Contact forces on a line: energy bounds for ABCD with masses 4 : 1 : 4 : 4

Particles on a continuous line, at zero total momentum, have H = Σpᵢ²/2mᵢ − Σgᵢⱼ δ(xᵢ − xⱼ), with ħ = 1, masses m_A = 4, m_B = 1, m_C = 4 and m_D = 4, and couplings g_AB = 3, g_AC = 3, g_AD = 1, g_BC = 2, g_BD = 1 and g_CD = 0. Bound the bottom E of the spectrum of ABCD, and test its stability.

Bounds given as decimals are rounded outwards (lower ones down, upper ones up), and decimal values of ε down. Percentages come from the printed numbers.

Pairs. If the kinetic energy is shared out as Σaᵢⱼpᵢⱼ², with pᵢⱼ conjugate to xᵢ − xⱼ, each attractive pair contributes at least −g²/4a. With μ the reduced mass, the naive a = 1/(6μ) drops the pairs' overall motion, and Hall and Post's a = (mᵢ + mⱼ)/(2μΣm) does not. Their optimized version also mixes spectators' momenta into each pᵢⱼ (particles are numbered alphabetically). Percentages are gaps to the best upper bound, relative to its size.
The attractive pairs AB, AC, AD, BC and BD get a = (5/24, 1/12, 1/12, 5/24, 5/24) and E ≥ −54/5 − 27 − 3 − 24/5 − 6/5 = −234/5 (126%), or a = (25/104, 2/13, 2/13, 25/104, 25/104) and E ≥ −234/25 − 117/8 − 13/8 − 104/25 − 26/25 ≥ −30.81 (48%). With p₁₂ = (p₁ − p₂)/2 + (25/74)p₃ + (41/148)p₄, p₁₃ = (p₁ − p₃)/2 + (1/18)p₂ + (2/27)p₄, p₁₄ = (p₁ − p₄)/2 + (5/16)p₂ + (65/176)p₃, p₂₃ = (p₂ − p₃)/2 − (47/154)p₁ − (37/154)p₄ and p₂₄ = (p₂ − p₄)/2 + (7/129)p₁ + (5/86)p₃, the shares can be a = (0.3741, 0.2279, 0.1379, 0.2591, 0.1659), rounded down, and E ≥ −23.07 (11%).

Orderings. Cut space into the orderings of the particles, and split each contact's g into shares y and y′ for the two orderings that meet there. In one ordering, give the particles numbers u that step up by y from left to right. Completing the squares |∂ᵢΨ + 2mᵢuᵢΨ|², with Σmu shifted to 0, absorbs those shares and leaves the energy ε = −2[Σmu² − (Σmu)²/Σm], so E ≥ min ε. One choice is y = g/2. Another is Barta's, 2mᵢuᵢ = −∂ᵢ ln ψ for ψ = exp(−Σκᵢⱼ|xᵢ − xⱼ|) with κ = μg, and then ε is ψ's local energy. Mirror images are counted together.
Here κ = 12/5 (AB), 6 (AC), 2 (AD), 8/5 (BC), 4/5 (BD) and 0 (CD).
ordering | ε for y = g/2 | 2mu from ψ | its ε
ABCD | −434/13 | −52/5, 0, 38/5, 14/5 | −543/25
ABDC | −278/13 | −52/5, 0, 14/5, 38/5 | −543/25
ACBD | −492/13 | −52/5, 22/5, 16/5, 14/5 | −551/25
ACDB | −180/13 | −52/5, 22/5, 6/5, 24/5 | −691/25
ADBC | −226/13 | −52/5, 6/5, 8/5, 38/5 | −111/5
ADCB | −50/13 | −52/5, 6/5, 22/5, 24/5 | −691/25
BACD | −306/13 | −24/5, −28/5, 38/5, 14/5 | −591/25
BADC | −98/13 | −24/5, −28/5, 14/5, 38/5 | −591/25
BCAD | −26 | −24/5, −22/5, 32/5, 14/5 | −501/25
BDAC | −268/13 | −24/5, −6/5, −8/5, 38/5 | −481/25
CABD | −684/13 | −38/5, 8/5, 16/5, 14/5 | −341/25
CBAD | −554/13 | −38/5, −8/5, 32/5, 14/5 | −73/5
Halving is limited by CABD, where u = (0, 3/2, 3, 7/2) and E ≥ −2[67 − 23²/13] = −684/13 (154%). Barta's choice is limited by ACDB, and gives E ≥ −691/25 (33%).

Best shares. Maximizing min ε, with y + y′ ≥ g at each contact, is a convex problem, whose solution is rounded here. The last column compares its multipliers with the orderings' probabilities in the best one-term trial state, each rounded so that they add up to 1.
ordering | y | ε | probability
ABCD | 1.38, 0.794, −0.469 | −20.96 | 0.066 / 0.066
ABDC | 1.332, 0.373, 0.469 | −20.95 | 0.030 / 0.029
ACBD | 1.579, 1.206, −0.934 | −20.96 | 0.087 / 0.097
ACDB | 1.619, −0.343, 1.934 | −20.95 | 0.098 / 0.080
ADBC | 1.223, 0.627, 0.387 | −20.98 | 0.033 / 0.029
ADCB | 1.266, 0.343, 1.613 | −20.96 | 0.065 / 0.055
BACD | 1.62, 1.516, −0.468 | −20.95 | 0.149 / 0.146
BADC | 1.668, 1.026, 0.468 | −20.96 | 0.068 / 0.064
BCAD | 1.534, 1.484, −0.266 | −20.97 | 0.145 / 0.148
BDAC | 1.996, −0.026, 1.381 | −20.97 | 0.102 / 0.094
CABD | 1.421, 1.44, −0.996 | −20.95 | 0.090 / 0.114
CBAD | 0.466, 1.56, −0.223 | −20.96 | 0.067 / 0.078
So E ≥ −20.98, and with six decimals in y, E ≥ −20.96 (1.0%, 0.1 s).

Upper bounds. The state exp(−Σ c × gap between neighbours) is continuous if each rate c depends only on the two groups that the gap separates, and an ordering then has weight Π1/c, as does its mirror image.
Barta's ψ has c = 52/5 (A|BCD), 24/5 (B|ACD), 38/5 (C|ABD), 14/5 (D|ABC), 52/5 (AB|CD), 6 (AC|BD) and 46/5 (AD|BC), and the weighted mean of its ε gives E ≤ −20.37. Rates (10, 4.5, 8.5, 3.7, 10, 6.8, 9.9) give −20.69, and a sum of six such terms gives −20.75 (2.3 s).

Result. The same method bounds the fragments, whose energies are the break-up thresholds. For the whole cluster, −20.96 ≤ E ≤ −20.75. The thresholds obey E(ABC) ≥ −17.69, E(ACD) ≥ −10.29, E(BD) + E(AC) ≥ −9.40 and E(ABD) ≥ −6.20, and the rest are no lower than the last, so ABCD is stable by at least 3.0.